A ladder of bounds on the lowest ¹Σg⁺, ³Σu⁺ and ¹Σu⁺ levels of LiH₆⁷⁺ (line, R = 1.5 bohr)

Two electrons move in the continuum around fixed nuclei: H(1), H(2), H(3), Li, H(4), H(5) and H(6) lie on a line in that order, with spacing R, where R = 1.5. In atomic units Ĥ = h₁ + h₂ + 1/r₁₂, with h = −∇²/2 − 1/r_H(1) − 1/r_H(2) − 1/r_H(3) − 3/r_Li − 1/r_H(4) − 1/r_H(5) − 1/r_H(6). Energies omit the nuclear repulsion, 4·1/1.5 + 2·3/1.5 + 3·1/3 + 2·3/3 + 2·1/4.5 + 2·3/4.5 + 3·1/6 + 2·1/7.5 + 1/9 ≈ 12.322. The point group is D∞h, of whose rotations about the z axis only multiples of 45° are used to sort the states. In each of the sectors ¹Σg⁺ (totally symmetric), ³Σu⁺ (transforming like z) and ¹Σu⁺, the levels are E₀ ≤ E₁ ≤ …, with each multiplet counted once. Enclose E₀.

Bounds are rounded outwards (lower ones and ρ down, upper ones up). Percentage gaps come from the printed numbers.

The simplest bound unites the centres. With the hydrogen-like g_A = −∇²/2 − 9/r_A, h = (1/9)g_H(1) + (1/9)g_H(2) + (1/9)g_H(3) + (1/3)g_Li + (1/9)g_H(4) + (1/9)g_H(5) + (1/9)g_H(6), so dropping the repulsion and filling each g's shells gives at least −81 for singlets (1s²) and −50.625 for triplets (1s 2s). The states of h below −1.98 are counted by the eigenvalues above 1 of its Birman–Schwinger kernel. Expanding that in 2695 Sturmians, with a bound on the rest, shows that eigenvalue number 18 is at most 0.984, so there are only 17: 5×σg + 4×σu + 2×πu + πg + δg. Gaussian orbitals |i⟩ approximate those, and 3×σg + πu + πg + 2×σu more allow for correlation. Bounds on their residuals prove h ≥ Σ eᵢ|i⟩⟨i| − 1.98(1 − P), where P projects on all 26. These are the main ones used below, with their radius about the centre of charge, their mean inverse distance from each kind of centre (which shows where they sit) and their e:

orbital | √⟨r²⟩ | ⟨1/r_H(1)⟩ | ⟨1/r_H(2)⟩ | ⟨1/r_H(3)⟩ | ⟨1/r_Li⟩ | e
1σg | 0.580 | 0.22 | 0.33 | 0.67 | 3.00 | −6.952
1σu | 1.69 | 0.25 | 0.43 | 0.89 | 0.76 | −4.000
2σg | 2.03 | 0.26 | 0.48 | 0.82 | 0.75 | −3.742
2σu | 3.1 | 0.41 | 0.69 | 0.46 | 0.45 | −3.068
3σg | 3.0 | 0.39 | 0.61 | 0.44 | 0.56 | −2.982
4σg | 2.7 | 0.32 | 0.36 | 0.55 | 0.53 | −2.570
3σu | 3.9 | 0.55 | 0.41 | 0.41 | 0.43 | −2.285
4σu | 3.1 | 0.23 | 0.35 | 0.42 | 0.37 | −2.033

¹Σg⁺ has 8·9/2 (σg⊗σg) + 6·7/2 (σu⊗σu) + 3·4/2 (πu⊗πu) + 2·3/2 (πg⊗πg) + 1·2/2 (δg⊗δg) = 67 configurations. ³Σu⁺ has 8·6 (σg⊗σu) + 3·2 (πu⊗πg) = 54 configurations. ¹Σu⁺ has 8·6 (σg⊗σu) + 3·2 (πu⊗πg) = 54 configurations. Without repulsion a configuration has its bare energy, the sum of its e. A state with an electron outside P is only known to lie above −6.952 − 1.98 = −8.932, a ceiling on every bound from these orbitals. Bazley's projection restores part of the repulsion: by Cauchy–Schwarz, 1/r₁₂ is at least the operator that is (Q r₁₂ Q)⁻¹ on a set Q of configurations and 0 elsewhere, so that replacement lowers every level.

Alone in Q, a configuration is lifted by 1/⟨r₁₂⟩, which is less than its true ⟨1/r₁₂⟩, while the others stay at their bare energies. The lowest few are:

sector | configuration | bare | ⟨r₁₂⟩ | bare + 1/⟨r₁₂⟩ | ⟨1/r₁₂⟩
¹Σg⁺ | (1σg)² | −6.952 − 6.952 = −13.904 | 0.7318 | −12.54 | 1.87
¹Σg⁺ | 1σg 2σg | −6.952 − 3.742 = −10.694 | 1.950 | −10.18 | 0.705
¹Σg⁺ | 1σg 3σg | −6.952 − 2.982 = −9.934 | 2.859 | −9.58 | 0.522
¹Σg⁺ | 1σg 4σg | −6.952 − 2.570 = −9.522 | 2.510 | −9.12 | 0.523
³Σu⁺ | 1σg 1σu | −6.952 − 4.000 = −10.952 | 1.708 | −10.37 | 0.691
³Σu⁺ | 1σg 2σu | −6.952 − 3.068 = −10.020 | 3.004 | −9.69 | 0.418
³Σu⁺ | 1σg 3σu | −6.952 − 2.285 = −9.237 | 3.607 | −8.96 | 0.389
³Σu⁺ | 1σg 4σu | −6.952 − 2.033 = −8.985 | 3.036 | −8.66 | 0.371
¹Σu⁺ | 1σg 1σu | −6.952 − 4.000 = −10.952 | 1.603 | −10.33 | 0.797
¹Σu⁺ | 1σg 2σu | −6.952 − 3.068 = −10.020 | 2.975 | −9.68 | 0.463
¹Σu⁺ | 1σg 3σu | −6.952 − 2.285 = −9.237 | 3.583 | −8.96 | 0.439
¹Σu⁺ | 1σg 4σu | −6.952 − 2.033 = −8.985 | 3.035 | −8.66 | 0.374

With Q made of all configurations of the lowest orbitals (87 s in all), each sector's first two levels are bounded as follows:

orbitals | size of Q in ¹Σg⁺ | E₀ ≥ | E₁ ≥ | size of Q in ³Σu⁺ | E₀ ≥ | E₁ ≥ | size of Q in ¹Σu⁺ | E₀ ≥ | E₁ ≥
1 | 1 | −12.538 | −10.694 | 0 | −10.952 | −10.020 | 0 | −10.952 | −10.020
2 | 2 | −12.536 | −10.694 | 1 | −10.367 | −10.020 | 1 | −10.329 | −10.020
3 | 4 | −12.506 | −10.152 | 2 | −10.361 | −10.020 | 2 | −10.326 | −10.020
5 | 5 | −12.501 | −10.151 | 2 | −10.361 | −10.020 | 2 | −10.326 | −10.020
7 | 10 | −12.479 | −10.135 | 6 | −10.344 | −9.654 | 6 | −10.307 | −9.639
11 | 18 | −12.472 | −10.133 | 13 | −10.336 | −9.633 | 13 | −10.295 | −9.613
17 | 30 | −12.461 | −10.124 | 22 | −10.334 | −9.633 | 22 | −10.293 | −9.613
22 | 41 | −12.427 | −10.122 | 30 | −10.332 | −9.631 | 30 | −10.287 | −9.609
26 | 67 | −12.343 | −10.098 | 54 | −10.321 | −9.619 | 54 | −10.274 | −9.591

For a normalized ψ of K symmetrized correlated Gaussians, λ = ⟨Ĥ⟩ is an upper bound and r = (Ĥ − λ)ψ is the residual. If λ < ρ ≤ E₁, then (Ĥ − E₀)(Ĥ − ρ) ≥ 0, which gives Temple's E₀ ≥ λ − ‖r‖²/(ρ − λ). Even with half its kinetic energy, h is certified to stay above −15.1. So with T the electrons' kinetic energy and any s > 0, Ĥ + c ≥ (T + s)/2 for c = 30.2 + s/2. Dividing the product by Ĥ + c discounts the residual's short wavelengths, and gives the weighted bound E₀ ≥ λ − μ(ρ + c)/(ρ − λ) for a certified μ ≥ 2⟨r|(T + s)⁻¹|r⟩. Both norms are rounded up far enough to cover the rounding of λ.

¹Σg⁺ has ρ = −10.098, s = 10 and c = 35.2:

K | λ | ‖r‖² | μ | Temple's bound | weighted bound | seconds
2 | −11.988 | 35.8 | 0.364 | −31.0 | −16.823 | 0.05
4 | −12.135 | 23.0 | 0.102 | −23.5 | −13.392 | 0.1
8 | −12.173 | 13.2 | 0.0243 | −18.54 | −12.467 | 0.3
16 | −12.1833 | 7.68 | 0.00454 | −15.87 | −12.2380 | 0.9
32 | −12.18514 | 2.68 | 0.000376 | −13.47 | −12.18967 | 2.3
64 | −12.185292 | 0.934 | 3.38×10⁻⁵ | −12.633 | −12.185699 | 6.6
128 | −12.1853045 | 0.395 | 1.86×10⁻⁶ | −12.375 | −12.1853269 | 24

In the last row ρ − λ = 2.0873045, so the weighted bound subtracts 1.86×10⁻⁶·25.102/2.0873045 ≤ 0.0000224.

³Σu⁺ has ρ = −9.619, s = 10 and c = 35.2:

K | λ | ‖r‖² | μ | Temple's bound | weighted bound | seconds
4 | −10.189 | 16.6 | 0.107 | −39.4 | −14.992 | 0.2
8 | −10.268 | 12.2 | 0.0538 | −29.1 | −12.389 | 0.4
16 | −10.296 | 7.00 | 0.0144 | −20.7 | −10.841 | 0.8
32 | −10.303 | 3.57 | 0.00293 | −15.53 | −10.413 | 1.6
64 | −10.3047 | 1.59 | 0.000386 | −12.63 | −10.3192 | 6.8
128 | −10.30490 | 0.516 | 3.43×10⁻⁵ | −11.058 | −10.30618 | 20
256 | −10.304922 | 0.260 | 3.53×10⁻⁶ | −10.684 | −10.305054 | 84

In the last row ρ − λ = 0.685922, so the weighted bound subtracts 3.53×10⁻⁶·25.581/0.685922 ≤ 0.000132.

¹Σu⁺ has ρ = −9.591, s = 10 and c = 35.2:

K | λ | ‖r‖² | μ | Temple's bound | weighted bound | seconds
4 | −10.142 | 17.0 | 0.117 | −41.0 | −15.580 | 0.2
8 | −10.212 | 12.9 | 0.0568 | −31.0 | −12.555 | 0.4
16 | −10.238 | 7.20 | 0.0172 | −21.4 | −10.919 | 0.9
32 | −10.247 | 3.99 | 0.00334 | −16.33 | −10.378 | 2.5
64 | −10.2490 | 1.71 | 0.000468 | −12.85 | −10.2673 | 6.1
128 | −10.24926 | 0.640 | 4.39×10⁻⁵ | −11.222 | −10.25097 | 19
256 | −10.249280 | 0.294 | 4.56×10⁻⁶ | −10.696 | −10.249458 | 74

In the last row ρ − λ = 0.658280, so the weighted bound subtracts 4.56×10⁻⁶·25.609/0.658280 ≤ 0.000178.

Here are the lower bounds together. In brackets is each one's gap to the best upper bound, relative to the ionization energy (the ion's ground energy, from a separate trial function, less this level's upper bound: −6.949 + 12.185 = 5.236 for ¹Σg⁺, −6.949 + 10.304 = 3.355 for ³Σu⁺, −6.949 + 10.249 = 3.300 for ¹Σu⁺).

method | ¹Σg⁺ | ³Σu⁺ | ¹Σu⁺
united centres | −81 (1314%) | −50.625 (1202%) | −81 (2144%)
bare | −13.904 (33%) | −10.952 (19%) | −10.952 (21%)
Bazley, one configuration | −12.538 (6.7%) | −10.367 (1.9%) | −10.329 (2.4%)
Bazley, 26 orbitals | −12.343 (3.0%) | −10.321 (0.48%) | −10.274 (0.75%)
Temple | −12.375 (3.6%) | −10.684 (11%) | −10.696 (14%)
weighted | −12.1853269 (0.00043%) | −10.305054 (0.0039%) | −10.249458 (0.0054%)
E₀ ∈ | [−12.1853269, −12.1853045] | [−10.305054, −10.304922] | [−10.249458, −10.249280]

³Σu⁺ − ¹Σg⁺ is in [1.8802505, 1.8804049], and the first row whose bound on ³Σu⁺ proves that order is "bare". ¹Σu⁺ − ¹Σg⁺ is in [1.9358465, 1.9360469], and the first row whose bound on ¹Σu⁺ proves that order is "bare". Adding at least 12.322 for the centres puts ¹Σg⁺ above 0.136, at least 7.358 above separated ground-state Li⁺ + H⁺ + H⁺ + H⁺ + H⁺ + H⁺ + H⁺ (at most −(3 − 5/16)² ≤ −7.222, by a screened 1s² trial function). Adding at least 12.322 for the centres puts ³Σu⁺ above 2.016, at least 7.016 above separated ground-state Li²⁺ + H + H⁺ + H⁺ + H⁺ + H⁺ + H⁺ (−9/2 − 1/2 = −5). The lowest triplet is ³Σu⁺, as the same methods give ³Σg⁺ ≥ −10.154, ³Πu ≥ −9.518, ³Πg ≥ −9.015 and at least −8.932 in every other sector. The last trial functions have these means, which are not bounds (Σ runs over the electrons, and equivalent centres are averaged):

state | kinetic energy | r₁₂ | 1/r₁₂ | Σ1/r_H(1) | Σ1/r_H(2) | Σ1/r_H(3) | Σ1/r_Li
¹Σg⁺ | 7.245 | 0.870 | 1.557 | 0.445 | 0.670 | 1.353 | 5.351
³Σu⁺ | 5.539 | 1.98 | 0.594 | 0.487 | 0.817 | 1.512 | 3.602
¹Σu⁺ | 5.600 | 2.02 | 0.609 | 0.495 | 0.838 | 1.487 | 3.607